Rydberg blockade on a 23-site patch of the maple-leaf lattice, at detuning Δ = 0

23 atoms sit on a triangular grid of spacing 1 (dots are empty):
 .   .   .   1   2   .
   3   4   5   6   .
 .   7   8   9   .   .
   .   .  10  11  12
13  14  15  16  17  18
  19  20  21   .   .
 .   .  22  23   .   .
A radius of 1.9 blockades 73 pairs. No such pair may be doubly excited. In units of half the Rabi frequency, H = −Σ σˣᵢ − Δk on the allowed configurations, where k counts excited atoms and Δ = 0. Bound the lowest energy E₀.

Bounds, including those on Hψ/ψ, ⟨k⟩ and the cliques' levels, are rounded outwards (lower ones down, upper ones up). Widths come from the printed bounds.

Keeping the blockade only inside the cliques {1,2,5,6}, {3,4,7,8}, {9}, {10,15,16,21}, {11,12,17,18}, {13,14,19,20}, {22,23} enlarges the space, which can only lower the energy. Each clique is then a superatom whose drive grows as √size, with lowest level −√4 = −2, −√2 > −1.415 and −√1 = −1, so E₀ ≥ −5×2 − 1.415 − 1 = −12.415.

Off-diagonal elements are ≤ 0, so E₀ ≥ min Hψ/ψ for any ψ > 0 (Barta). The N(k) configurations with k excitations leave at most F(k) atoms free to be excited. Take ψ = 0.55ᵏ. Then Hψ/ψ (last column) is lowest for an excited set that leaves the most free:
k | N | such a set | its free atoms | F | −k/0.55 − 0.55F ≥
0 | 1 | {} | {1…23} | 23 | −12.65
1 | 23 | {2} | {3,4,7…23} | 19 | −12.27
2 | 180 | {2,3} | {9…23} | 15 | −11.89
3 | 606 | {2,3,13} | {9,10,11,12,15,16,17,18,21,22,23} | 11 | −11.51
4 | 915 | {2,3,9,18} | {13,14,15,19…23} | 8 | −11.68
5 | 576 | {3,13,15,17,23} | {1,2,5,6,9} | 5 | −11.85
6 | 112 | {2,3,9,13,15,23} | {17,18} | 2 | −12.01
7 | 4 | {2,3,9,13,15,17,23} | {} | 0 | −12.73
So this ψ gives E₀ ≥ −12.73. From above, ψ = 0.45ᵏ weights the rows by N×0.2025ᵏ, mostly k = 0 (5.0%), k = 1 (23.5%), k = 2 (37.3%), k = 3 (25.4%) and k = 4 (7.8%). The unrounded weights give ⟨k⟩ ≥ 2.104, so E₀ ≤ −(2/0.45)⟨k⟩ ≤ −9.35.

Now let ψ be any function of k. Barta gives E₀ ≥ −11.76 if every ratio r(k) = ψ(k+1)/ψ(k) has F(k)r(k) ≤ 11.76 − k/r(k−1). Rounding each down:
  r(0) = 11.76/23 → 0.5113
  r(1) = (11.76 − 1/0.5113)/19 → 0.516
  r(2) = (11.76 − 2/0.516)/15 → 0.5256
  r(3) = (11.76 − 3/0.5256)/11 → 0.5502
  r(4) = (11.76 − 4/0.5502)/8 → 0.5612
  r(5) = (11.76 − 5/0.5612)/5 → 0.5701
  r(6) = (11.76 − 6/0.5701)/2 → 0.6177
and finally 11.76 − 7/0.6177 ≈ 0.43 ≥ 0. This is a tridiagonal eigenproblem with squared off-diagonals (k+1)F(k) = 23, 38, 45, 44, 40, 30, 14. Rayleigh's upper bound replaces F(k) by its mean (k+1)N(k+1)/N(k), giving 23, 2²×180/23 ≈ 31.3, 3²×606/180 ≈ 30.3, 4²×915/606 ≈ 24.2, 5²×576/915 ≈ 15.7, 6²×112/576 ≈ 7.00, 7²×4/112 ≈ 1.75.

Barta's and Rayleigh's bounds, each optimized separately, with parameters counted after symmetry and widths relative to the 9.707 that driving provably gains:
  ψ(k), from the two tridiagonal eigenvalues (7 parameters): [−11.7585, −9.3932], 24%
  a factor per excited atom (23 parameters): [−11.7096, −9.6626], 21%
  × a function of k (29 parameters, 0.1 s): [−10.8152, −9.6719], 12%
  × a factor per free atom (48 parameters, 0.3 s): [−9.9273, −9.7047], 2.3%
  eigenvector (all 2417 configurations): [−9.7071, −9.7070]

Elsewhere ψ(k) gives [−4.77, −4.33] at Δ = −4, [−20.12, −15.93] at Δ = 2 and [−140.71, −140.08] at Δ = 20. For large Δ the ends approach −7Δ − 14/Δ and −7Δ − 1.75/Δ.